A band-filling lower bound for the Kondo lattice model on the tetragonal lattice at n = 1/4

Spin-½ electrons move on an infinite three-dimensional lattice. Each site i also has a localized spin ½, labelled i′. The bond vectors, in the lattice basis, are of two types:
  α (in the layers): (1,0,0), (0,1,0), with t = 1
  β (between layers): (0,0,1), with t = 0.3
Each site has six bonds.

  H = −Σ_bonds t T_ij + Σ_sites J_K S_i·S_i′,

with T_ij = Σ_σ (c†_iσ c_jσ + h.c.), n_i = n_i↑ + n_i↓ and S_i the spin at i. Here J_K = 4. There are n = 1/4 electrons per site, and e is the ground-state energy per site. How well does Pauli's principle for composite fermions bound e?

Bounds are rounded outwards (lower ones down, upper ones up). Gaps and percentages come from the printed numbers.

All sites are equivalent, so a ground state averaged over lattice symmetries and spin rotations has ⟨n_iσ⟩ = 1/8. Let F_i = (S_i′·σ)c_i, with σ the Pauli matrices, and y = S_i·S_i′. Summed over spin, c†F = 2y and F†F = (3/4)n_i − 2y. The mean anticommutators are 1 for c and 3/4 − 2⟨y⟩ for F, with no cross term, and ⟨y⟩ ≥ −3/16 makes the latter at most 9/8. For any μ and λ, H − (μ − 3λ/4)N is a quadratic form in (c, F), and each level ε of the hopping matrix gives it the block [[ε − μ, 1 + λ/2], [1 + λ/2, λ]]. Since 0 ≤ A†A ≤ {A, A†} for any sum A of these operators, the matching block of occupations lies between 0 and diag(1, 9/8). Its least energy f is the sum of the negative eigenvalues of that diagonal matrix times the form's block. They solve E² − τE + D = 0, with τ the product's trace and D its determinant. With both spins,
  e ≥ 0.25μ − 0.1875λ + 2 avg f(ε),
where avg is the mean over the levels.

The band is ε = −2 cos k₁ − 2 cos k₂ − 0.6 cos k₃. Let w sum the products of t over the walks of j steps from the origin to each site. By j:
    1: 1 on (−1,0,0), (0,−1,0), (0,1,0), (1,0,0); 0.3 on (0,0,−1), (0,0,1). Σw² = 4.18.
    2: 4.18 on (0,0,0); 2 on (−1,−1,0), (−1,1,0), (1,−1,0), (1,1,0); 1 on (−2,0,0), (0,−2,0), (0,2,0), (2,0,0); 0.6 on (−1,0,−1), (−1,0,1), (0,−1,−1), (0,−1,1), (0,1,−1), (0,1,1), (1,0,−1), (1,0,1); 0.09 on (0,0,−2), (0,0,2). Σw² = 40.3686.
    3: 9.54 on 4 sites; 3.681 on (0,0,−1), (0,0,1); 3 on 8 sites; 1.8 on 8 sites; 1 on 4 sites; 0.9 on 8 sites; 0.27 on 8 sites; 0.027 on (0,0,−3), (0,0,3). Σw² = 500.13058.
    4: 40.3686 on (0,0,0); 26.16 on 4 sites; 17.08 on 4 sites; 11.124 on 8 sites; 6 on 4 sites; 4 on 8 sites; 3.6 on 16 sites; 2.1924 on (0,0,−2), (0,0,2); 1.2 on 8 sites; 1.08 on 8 sites; 1 on 4 sites; 0.54 on 8 sites; 0.108 on 8 sites; 0.0081 on (0,0,−4), (0,0,4). Σw² ≈ 7040.1.
    5: 116.443 on 4 sites; 57.2643 on (0,0,−1), (0,0,1); 55.4 on 8 sites; 37.62 on 8 sites; 26.8 on 4 sites; 24.81 on 8 sites; 10 on 8 sites; 9 on 8 sites; 8.262 on 8 sites; 6 on 16 sites; 5 on 8 sites; 2.7 on 16 sites; 1.5 on 8 sites; 1.09215 on (0,0,−3), (0,0,3); 1 on 4 sites; 0.9 on 8 sites; 0.54 on 8 sites; 0.27 on 8 sites; 0.0405 on 8 sites; 0.00243 on (0,0,−5), (0,0,5). Σw² ≈ 107390.
The moment M_j = avg ε^j is (−1)^j w at the start, and M_2j = Σw². So M_2 = 4.18, M_4 = 40.3686, M_6 = 500.13058 and M_8 ≈ 7040.1, and odd ones vanish. Numbers marked ≈ are rounded from exact fractions, which the later steps use.

A site's |t| add up to 4.6, so x = ε/4.6 lies in [−1, 1], and any polynomial p(x) ≤ f there gives a bound. It suffices that p ≤ 0, p ≤ τ and p² − τp + D ≥ 0, which exact root isolation confirms. The mean of x^j is M_j/4.6^j, shown rounded where it is long.
  μ = −3.9, λ = 0.3: τ = ε + 4.2375, D = 0.3375ε − 549/3200, p = −1.049x² + 0.416x − 0.042, and −33/32 + 2(−0.042 − 1.049 × 0.19754) gives e ≥ −1.5297.
  μ = −3.8, λ = 0.4: τ = ε + 4.25, D = 0.45ε + 0.09, p = −0.084x⁴ + 0.57x³ − 0.706x² + 0.246x − 0.027, and −1.025 + 2(−0.027 − 0.706 × 0.19754 − 0.084 × 0.090160) gives e ≥ −1.3731.
  μ = −3.8, λ = 0.5: τ = ε + 4.3625, D = 0.5625ε + 243/640, p = −0.124x⁶ − 0.402x⁵ + 0.016x⁴ + 1.026x³ − 0.736x² + 0.134x − 0.008, and −167/160 + 2(−0.008 − 0.736 × 0.19754 + 0.016 × 0.090160 − 0.124 × 0.052788) gives e ≥ −1.3608.
For the last, with each entry rounded from its exact value:
ε | τ | D | roots | f | p
−4.6 | −0.238 | −2.208 | −1.609, 1.372 | −1.609 | −1.610
−3.45 | 0.913 | −1.561 | −0.874, 1.786 | −0.874 | −0.877
−2.3 | 2.063 | −0.914 | −0.375, 2.438 | −0.375 | −0.376
−1.15 | 3.213 | −0.267 | −0.081, 3.294 | −0.081 | −0.103
0 | 4.363 | 0.380 | 0.089, 4.274 | 0 | −0.008
1.15 | 5.513 | 1.027 | 0.193, 5.320 | 0 | −0.005
2.3 | 6.663 | 1.673 | 0.261, 6.401 | 0 | −0.010
3.45 | 7.813 | 2.320 | 0.309, 7.503 | 0 | −0.001
4.6 | 8.963 | 2.967 | 0.344, 8.618 | 0 | −0.094

Upper bounds come from trial states. Uncorrelated sites, filled at random so as to minimize just the on-site terms, have energy −0.75. A Fermi sea among frozen local spins (a net spin of 0.32 per site) gives e ≤ −0.9309. Separate rods holding 1/2 of the bonds, in matrix-product states of bond dimension 120, give e ≤ −1.1531. A gap is the distance from a lower bound to −1.1531, relative to the energy −0.75 + 1.1531 = 0.4031 gained over the uncorrelated sites.

Higher degrees use longer walks:
highest degree allowed | μ | λ | lower bound | gap | seconds
2 | −3.9 | 0.3 | −1.5297 | 93% | 0.1
4 | −3.8 | 0.4 | −1.3731 | 55% | 0.1
6 | −3.8 | 0.5 | −1.3608 | 52% | 0.1
8 | −3.82 | 0.52 | −1.3533 | 50% | 0.2
12 | −3.79 | 0.52 | −1.3470 | 48% | 0.4
16 | −3.77 | 0.51 | −1.3445 | 47% | 0.4
24 | −3.76 | 0.51 | −1.3425 | 47% | 0.6

Bounding the two parts of H separately gives −0.8399 for the free band (at degree 24) and −0.75 for the on-site term, or −1.5899 together, a gap of 108%. The table's last row closes 57% of that. With λ = 0, which leaves out the identity for F†F, degree 24 gives −1.6628 in place of −1.3425.

Anderson's bound instead spreads one cell of H − μN over equivalent terms of an operator h on the sites 000 001 010 100, numbered from 1, and takes its lowest level over all particle numbers. Sites are named by position, so 100 is the site at (1,0,0). The best weights, at μ = −6.52, round to
  h = −2(T_13 + T_14)/2 − 0.3 T_12 + 1.52 S_1·S_1′ + 0.4 S_2·S_2′ + 2.08(S_3·S_3′ + S_4·S_4′)/2 + 3.01 n_1 + 0.46 n_2 + 3.05(n_3 + n_4)/2.
With 0, 1, 2, … electrons the lowest levels are about 0.000, −0.042, 0.15, 0.72, 1.47, 2.84, 5.06, 8.24, 13.04. The proved minimum gives e ≥ −0.0424 − 6.52 × 0.25 = −1.6724. A separate certificate, not shown, has less rounded coefficients, and its own minimum over all particle numbers gives −1.6723.
Below, J_K varies, and new upper bounds are from mean-field states or uncorrelated sites.
J_K | separate parts | degree 24 | cluster | upper bound
1 | −1.0274 | −0.8964 | −1.2580 | −0.8391
2 | −1.2149 | −1.0210 | −1.3849 | −0.8574
4 | −1.5899 | −1.3425 | −1.6723 | −1.1531
8 | −2.3399 | −2.0620 | −2.3199 | −1.5000
16 | −3.8399 | −3.5477 | −3.7271 | −3.0000
The cluster never beats the degree-24 bound here.

Result: −1.3425 ≤ e ≤ −1.1531, a gap of 47%. The lower bound comes from band filling at degree 24, by a separate certificate that is not shown. The best mean-field energy found, −0.9309, is too high by 0.2222 to 0.4116.